Temple and Schur bounds for Fe₄ as a sulfide-bridged cubane

Sites 1, 2, 4 are Fe²⁺ (s = 2); site 3 is Fe³⁺ (s = 5/2). H = Σ J Sᵢ·Sⱼ over 6 bonds (model values, cm⁻¹):
J = 220 on 2–3
J = 200 on 1–3, 3–4
J = 55 on 1–4
J = 50 on 1–2, 2–4
Bound E(S), the lowest energy of total spin S, and find the ground state's spin.

Bounds are rounded outwards (lower ones down, upper ones up), and the squared elements w and the terms of Schur's sum are rounded up. Errors and differences come from the printed numbers.

With S(…) summing spins, H is H₀ = 55 S₁·S₄ + 50 S(1,4)·S₂ + 200 S(1,2,4)·S₃ plus V = 20 S₂·S₃. If S(1,4) and S(1,2,4) have spins a and b, H₀ has Kambe's levels ε = 2.5 a(a+1) − 75 b(b+1) + 100 S(S+1) − 1355. Also 20 S₂·S₃ ≥ −20×2×(5/2 + 1) = −140.

By Weyl, a sector's nth level is at least its nth ε − 140; ρ is this bound for n = 2. Its first Kambe state has ⟨H⟩ = η ≥ E, where each bond of V adds J × projection factors × the dot product of the groups it joins. V's squared elements w to other states follow from 6j symbols, and only nonzero ones are listed. Temple gives E ≥ η − Σw/(ρ − η) if η < ρ. The Schur complement gives E ≥ L if L < ρ and Σ w/(ε − 140 − L) ≤ η − L.

S = 7/2, 18 multiplets: (a, b) = (4, 6) at ε = −2880, (3, 5) at −2000, (4, 5) at −1980, (2, 4) at −1265, …
  η = −2880 + 20×(1/3)×(−35/2) = −8990/3, between −2996.6667 and −2996.6666, and ρ = −2140.
  To (4, 5) at −1980: w = 20²×455/198 < 919.2
  Temple: E ≥ −2996.6667 − 919.2/856.6666 ≥ −2997.740.
  Schur: L = −2997.714 works, as 919.2/877.714 ≤ 1.0473 ≤ 1.0473.

S = 5/2, 18 multiplets: (a, b) = (3, 5) at ε = −2700, (4, 5) at −2680, (2, 4) at −1965, (3, 4) at −1950, …
  η = −2700 + 20×(2/5)×(−15) = −2820, and ρ = −2820.
  To (3, 4) at −1950: w = 20²×11/6 < 733.4
  Temple fails, as η ≥ ρ.
  Schur: L = −2821.004 works, as 733.4/731.004 ≤ 1.0033 ≤ 1.004.

Diagonalization certifies −2997.62956 ≤ E(7/2) ≤ −2997.62955. Errors from that upper end, relative to η − E ≈ −2996.6666 + 2997.62955 = 0.96295, with Schur and Ritz keeping the lowest Kambe states exactly:
  Weyl: ≥ −3020 (2323%)
  Temple: ≥ −2997.740 (11%)
  1 to 2 states: ≥ −2997.714 (8.8%), ≤ −2996.6666 (100%)
  3 states: ≥ −2997.62969 (0.015%), ≤ −2997.6278 (0.18%)
Second-order perturbation theory, −2996.6666 − 919.2/900 ≈ −2997.688, is too low by 6.1% of η − E.

For other spins Weyl gives E(3/2) ≥ −2605 from (2, 4), E(1/2) ≥ −2315 from (1, 3), E(9/2) ≥ −2120 from (4, 6), and no less for the rest. So S = 7/2 is lowest, by between −2821.004 + 2997.62955 = 176.62555 and −2820 + 2997.62956 = 177.62956 cm⁻¹.